Closed walks for free fermions on an infinite decorated chain of four sites per cell

Each site has one fermion mode, and the number of particles is free. H is the sum of h over all shifts of the site numbers by multiples of 4. Enclose the ground-state energy per cell, e₀, for
  (a) h = (−c₁†c₂ + c₂†c₃ − c₂†c₄ − c₃†c₄ − c₃†c₅ + c₃†c₈ − c₄†c₅ − c₄†c₆ + h.c.) + 2c₁†c₁ + c₂†c₂ + c₃†c₃ + c₄†c₄
  (b) h = (−2c₁†c₂ + c₂†c₃ − 2c₂†c₄ − 2c₃†c₄ − c₃†c₅ + c₃†c₈ − c₄†c₅ − c₄†c₆ + h.c.)
  (c) h = (−c₁†c₂ − c₂†c₃ − c₂†c₄ − c₃†c₄ − c₃†c₅ − c₃†c₈ − c₄†c₅ − c₄†c₆ + h.c.) + c₁†c₁ + 2c₃†c₃

Bounds, including intermediate ones, are rounded outwards (lower ones down, upper ones up). Percentages come from the rounded numbers as printed.

(a) Let T be the one-particle matrix, with traces per cell. Filling its negative levels gives e₀ = (tr T − S)/2, with S = tr |T|. S is bounded through the traces of powers of T, which are sums over closed walks. Here tr T = 5. Applied to each site's unit vector, T, T² and T³ give the nonzero amplitudes (with × marking repeats)
  site 1: {−1 ×3, 2}, {−2 ×2, −1 ×3, 7}, {−9, −8, −5, −3, −2, −1 ×3, 1 ×4, 19}
  site 2: {−1 ×3, 1 ×2}, {−3, −2, −1 ×2, 1 ×4, 3, 5}, {−11, −9, −7, −2, −1 ×4, 2, 3 ×3, 12, 14}
  site 3: {−1 ×2, 1 ×3}, {−2 ×2, −1 ×6, 1, 2, 3, 5}, {−10, −8, −3, −2 ×3, −1 ×4, 2, 9, 12, 14}
  site 4: {−1 ×4, 1 ×2}, {−3, −2, −1 ×3, 1, 2, 6}, {−11, −10, −7, −5, −2, −1 ×3, 1 ×2, 3, 9, 15}
Their squared norms add up to tr T² = 7 + 5 + 5 + 6 = 23, tr T⁴ = 60 + 53 + 53 + 57 = 223 and tr T⁶ = 551 + 630 + 614 + 619 = 2414. By Hölder's inequality, √((tr T²)³/tr T⁴) ≤ S ≤ √(n tr T²) for n sites. That is √(23³/223) ≤ S ≤ √(4·23), or 7.3865 ≤ S ≤ 9.5917.

By the rows' sums of absolute values, every level has a size x between 0 and 6. Sum over the levels a polynomial that is nonnegative there, and whose only odd power is x:
  (x − 2)²(6 − x)(x + 10) = −x⁴ + 72x² − 256x + 240, so S ≤ (−223 + 72·23 + 240·4)/256 = 2393/256 ≤ 9.3477
  (x² − 5x + 5)²(x² + 10x + 30) = x⁶ − 35x⁴ + 575x² − 1250x + 750, so S ≤ (2414 − 35·223 + 575·23 + 750·4)/1250 = 8.6672
  x(x − 3)²(6 − x)(2x² + 24x + 81) = −2x⁶ + 117x⁴ − 2349x² + 4374x, so S ≥ (2·2414 − 117·223 + 2349·23)/4374 ≥ 7.4906
Finally, e₀ = (5 − S)/2.

Hence −1.8336 ≤ e₀ ≤ −1.2453, a gap of 16% of the upper bound's depth below the spectrum's mean (at 5/2). A grid of wavevectors gives −1.610 (uncertified).

(b) Here tr T = 0. Applied to each site's unit vector, T, T² and T³ give the nonzero amplitudes
  site 1: {−2, −1 ×2}, {−2, −1, 1 ×2, 2, 3, 4, 6}, {−24, −14, −10, −8, −6, −5, −3, −2, −1 ×3, 1, 4 ×2}
  site 2: {−2 ×2, −1, 1}, {−2, −1, 1 ×3, 2 ×4, 4, 10}, {−29, −24, −20, −6, −5, −3, −2 ×2, −1 ×3, 2, 4, 14}
  site 3: {−2, −1, 1 ×2}, {−2 ×3, −1 ×4, 2 ×2, 4, 7}, {−28, −10, −5 ×2, −1 ×2, 2 ×2, 3 ×2, 4 ×2, 9, 14}
  site 4: {−2 ×2, −1 ×2, 1}, {−2, −1 ×2, 1, 2, 3, 4, 11}, {−29, −28, −20, −14, −3 ×2, −2, −1 ×2, 1, 2, 4, 9}
So tr T² = 6 + 10 + 7 + 11 = 34, tr T⁴ = 72 + 140 + 89 + 157 = 458 and tr T⁶ = 1046 + 2114 + 1271 + 2347 = 6778. By Hölder's inequality, √(34³/458) ≤ S ≤ √(4·34), or 9.2637 ≤ S ≤ 11.6620.

Now x ≤ 7:
  (x − 3)²(7 − x)(x + 13) = −x⁴ + 118x² − 600x + 819, so S ≤ (−458 + 118·34 + 819·4)/600 = 683/60 ≤ 11.3834
  (x² − 5x + 5)²(x² + 10x + 30) = x⁶ − 35x⁴ + 575x² − 1250x + 750, so S ≤ (6778 − 35·458 + 575·34 + 750·4)/1250 = 10.6384
Finally, e₀ = −S/2.

Hence −5.3192 ≤ e₀ ≤ −4.6318, a gap of 15% of the upper bound's depth below the spectrum's mean (at 0). A grid of wavevectors gives −5.266.

(c) Here tr T = 3. Applied to each site's unit vector, T, T² and T³ give the nonzero amplitudes
  site 1: {−1 ×3, 1}, {−2, 1 ×3, 2 ×2, 4}, {−13, −8, −5, −3 ×3, −2, −1 ×2, 1 ×3, 5}
  site 2: {−1 ×4}, {−1, 1 ×6, 2, 3, 4}, {−10, −9 ×2, −8, −4 ×2, −2 ×3, −1 ×4, 1 ×2, 3}
  site 3: {−1 ×4, 2}, {−2 ×2, −1, 1 ×6, 3, 8}, {−14, −13, −10, −9, −2 ×2, −1 ×3, 1 ×2, 3, 21}
  site 4: {−1 ×5}, {−2, 1 ×5, 2 ×3, 5}, {−14, −9 ×3, −5, −3, −2 ×4, −1 ×5, 1}
So tr T² = 4 + 4 + 8 + 5 = 21, tr T⁴ = 31 + 36 + 88 + 46 = 201 and tr T⁶ = 319 + 385 + 1009 + 495 = 2208. By Hölder's inequality, √(21³/201) ≤ S ≤ √(4·21), or 6.7878 ≤ S ≤ 9.1652.

Now x ≤ 6:
  (x − 2)²(6 − x)(x + 10) = −x⁴ + 72x² − 256x + 240, so S ≤ (−201 + 72·21 + 240·4)/256 = 2271/256 ≤ 8.8711
  (x² − 5x + 5)²(x² + 10x + 30) = x⁶ − 35x⁴ + 575x² − 1250x + 750, so S ≤ (2208 − 35·201 + 575·21 + 750·4)/1250 = 8.1984
  x(x − 3)²(6 − x)(2x² + 24x + 81) = −2x⁶ + 117x⁴ − 2349x² + 4374x, so S ≥ (2·2208 − 117·201 + 2349·21)/4374 = 5038/729 ≥ 6.9108
Finally, e₀ = (3 − S)/2.

Hence −2.5992 ≤ e₀ ≤ −1.9554, a gap of 19% of the upper bound's depth below the spectrum's mean (at 3/2). A grid of wavevectors gives −2.461.